Weighted cluster bounds for the Hubbard model on the honeycomb lattice at n = 3/4

Spin-½ electrons move on an infinite two-dimensional lattice with sites A and B in each cell. Each cell's bonds, with the far end's cell offset in brackets, are A–B, B–A(1,0), B–A(0,1). Each site has three bonds.

  H = −Σ_bonds t T_ij + Σ_sites U d_i,

with T_ij = Σ_σ (c†_iσ c_jσ + h.c.), n_i = n_i↑ + n_i↓ and d_i = n_i↑ n_i↓. Here t = 1 and U = 16. There are n = 3/4 electrons per site, or 3/2 per cell, and e is the ground-state energy per site. How well do clusters of 2 to 8 sites, and stars, bound e from below?

Bounds are rounded outwards (lower ones down, upper ones up), and levels are rounded down unless marked “about”. Unless stated otherwise, gaps and percentages come from the printed numbers.

Single bonds. Sharing each site's terms equally among its bonds writes H as a sum of two-site operators h.
  3 per cell: h = −T_12 + (16/3)(d_1 + d_2). Its covalent and even ionic singlets form [[0, −2], [−2, 16/3]]. With N = 0 to 4 electrons the lowest levels are 0, −1, −2/3, 13/3 and 32/3.
A bond holds N = 3/2 on average, and the cheapest mixture has N = 1 and 2, with weights 1/2 and 1/2, so e ≥ 3/2 × [1/2 × (−1) + 1/2 × (−0.6667)] ≥ −1.2501.

Stars. Give each site its own terms, with μ = 1.5, and half of each of its bonds. Its neighbours then enter through a single orbital 2, with hopping ½√(Σt²).
  Σt² = 3 × 1², so h = −√0.75 T_12 + 16 d_1 − 1.5 n_1, with lowest levels 0, −0.75 − 0.25√21 ≥ −1.8957, −2.2616, 5.75 − 0.25√853 ≥ −1.5516 and 13 for N = 0 to 4.
So e ≥ [2 × (−2.2616) + 1.5 × 1.5]/2 = −1.1366.

Upper bounds come from trial states. Uncorrelated sites, filled at random so as to minimize just the on-site terms, have energy 0. A Hartree–Fock state (local spins up to 0.38, a net spin of 0.38 per site) gives e ≤ −0.5465. Separate strips holding 11/12 of the bonds, in matrix-product states of bond dimension 120, give e ≤ −0.6446. A gap is the distance from a lower bound to −0.6446, relative to the energy 0.6446 gained over the uncorrelated sites.

Anderson's clusters. Averaging a ground state over the lattice's symmetries keeps its energy and gives equivalent terms equal means. All sites are equivalent. So if a cluster operator h has the same total coefficient, for each type of term, as one cell of H − μ Σ n_i, then 2e − 1.5μ = ⟨h⟩, which is at least the lowest level λ of h over all sectors of particle number and Sᶻ. Each bound has its own best μ, and a cluster's means refer to a mixture of the lowest states of h with the right density. The table gives the lower bound on e when each total is shared equally, and when the shares are optimized. Sites are named by position, so B10 is site B of cell (1,0).
row | sites | shape | bonds | largest sector | equal weights | optimized | gap | seconds
(a) | A00 B00 A01 | path | 2 | 9 | −1.1546 | −1.1216 | 74% | <0.1
(b) | A00 B00 A01 A10 | star | 3 | 36 | −1.0455 | −0.9544 | 48% | <0.1
(c) | A01 B01 A10 B10 A11 | path | 4 | 100 | −1.0473 | −0.9996 | 55% | 0.1
(d) | A00 B00 A01 B01 A10 | tree | 4 | 100 | −1.0119 | −0.9188 | 43% | 0.2
(e) | B00 A01 B01 A10 B10 A11 | 6-ring | 6 | 400 | −0.8868 | −0.8868 | 38% | 0.1
(f) | A01 B01 A02 B10 A11 B11 | tree | 5 | 400 | −0.9789 | −0.8836 | 37% | 0.3
(g) | A00 B00 A01 B01 A10 B10 A11 | 6-ring, one dangling site | 7 | 1225 | −0.9068 | −0.8728 | 35% | 1
(h) | A01 B01 A02 B02 B10 A11 B11 | tree | 6 | 1225 | −0.9798 | −0.8762 | 36% | 2
(i) | A01 B01 A02 B02 B10 A11 B11 A12 | 6-ring, two dangling sites | 8 | 4900 | −0.9265 | −0.8610 | 34% | 10
(j) | A01 B01 A02 A10 B10 A11 B11 A20 | tree | 7 | 4900 | −0.9798 | −0.8587 | 33% | 5
With equal weights (c), (g), (h), (i) and (j) each lose to some smaller cluster. Optimized, (f) with 6 sites beats every equal-weight row. At equal size, optimized (f) beats (e) and (j) beats (i) despite having fewer bonds.

Number the sites as listed, from 1. Row (a) has bonds 12 23. Its optimized weights, at μ = 2.19, round to
  h = −3(T_12 + T_23)/2 + 15.5(d_1 + d_3)/2 + 16.5 d_2 − 2.46(n_1 + n_3)/2 − 1.92 n_2.
With 0, 1, 2, … electrons the lowest levels are about 0.00, −3.72, −5.528, −5.529, 0.52, 8.14, 23.24. The proved minimum gives e ≥ [−5.5294 + 2.19 × 1.5]/2 = −1.1222. A separate certificate, not shown, has less rounded coefficients, and its own minimum over all particle numbers gives −1.1216.

Row (d) has bonds 12 23 25 34. Its optimized weights, at μ = 1.39, round to
  h = −1.58(T_12 + T_25)/2 − 1.09 T_23 − 0.33 T_34 + 7.35(d_1 + d_5)/2 + 15.1 d_2 + 7.78 d_3 + 1.77 d_4 − 0.61(n_1 + n_5)/2 − 1.48 n_2 − 0.64 n_3 − 0.05 n_4.
The levels are about 0.00, −2.63, −3.66, −3.922, −3.923, −3.61, −1.82, 1.44, 5.09, 12.53, 26.44. The proved minimum gives e ≥ [−3.9229 + 1.39 × 1.5]/2 ≥ −0.9190. A separate certificate with less rounded coefficients gives −0.9188.

Row (f) has bonds 12 23 25 45 56. Its optimized weights, at μ = 1.65, round to
  h = −1.97(T_12 + T_23 + T_45 + T_56)/4 − 1.03 T_25 + 9.07(d_1 + d_3 + d_4 + d_6)/4 + 22.93(d_2 + d_5)/2 − 1.02(n_1 + n_3 + n_4 + n_6)/4 − 2.28(n_2 + n_5)/2.
The levels are about 0.00, −2.40, −3.55, −3.93, −4.242, −4.242, −4.08, −2.14, −0.21, 2.01, 4.27, 13.99, 25.40. The proved minimum gives e ≥ [−4.2423 + 1.65 × 1.5]/2 ≥ −0.8837. A separate certificate with less rounded coefficients gives −0.8836.

Row (j) has bonds 12 23 26 45 56 58 67. In its certificate, at μ = 1.38, h is the sum over rows of the coefficient times the average of the operators.
operators | equal share | mean at equal shares (uncertified) | optimized coefficient, rounded
T_ij, total −3:
  T_12, T_23, T_45, T_58 | 4/7 | 0.83 | −1.17
  T_26, T_56 | 2/7 | 0.64 | −1.57
  T_67 | 1/7 | 0.87 | −0.26
d_i, total 32:
  d_1, d_3, d_4, d_8 | 1/2 | 0.004 | 4.76
  d_2, d_5 | 1/4 | 0.02 | 15.28
  d_6 | 1/8 | 0.03 | 10.56
  d_7 | 1/8 | 0.01 | 1.4
n_i, total −2.76:
  n_1, n_3, n_4, n_8 | 1/2 | 0.77 | −0.41
  n_2, n_5 | 1/4 | 0.63 | −1.43
  n_6 | 1/8 | 0.79 | −0.84
  n_7 | 1/8 | 0.88 | −0.08
The levels are about 0.00, −1.95, −3.05, −3.45, −3.66, −3.764, −3.787, −3.752, −3.50, −2.45, −1.40, −0.22, 1.09, 2.44, 9.05, 16.36, 26.48. The proved minimum gives e ≥ [−3.7873 + 1.38 × 1.5]/2 ≥ −0.8587. Equal weights let ⟨n_7⟩ exceed ⟨n_2⟩ by 0.25, and the optimum brings both to about 0.75.

Reweighting (j) gains 0.1211, or 36% of its gap at equal weights. By the unrounded bounds of separate runs, reweighting only d_i gives 26% of that gain, only n_i gives 21% and only T_ij gives 12%. Reweighting all but d_i gives 33%, all but n_i gives 44% and all but T_ij gives 61%.

The gap 0.2141 of (j) splits among the terms of H by the difference of their uncertified means:
term | coefficient per site | mean in the bound | in the best trial state | part of the gap
T_ij | −1.5 | 0.6836 | 0.4994 | 0.276
d_i | 16 | 0.0104 | 0.0065 | −0.062

Result: −0.8587 ≤ e ≤ −0.6446, a gap of 33%. The lower bound comes from row (j), as worked above. The best mean-field energy found, −0.5465, is too high by 0.0981 to 0.3122.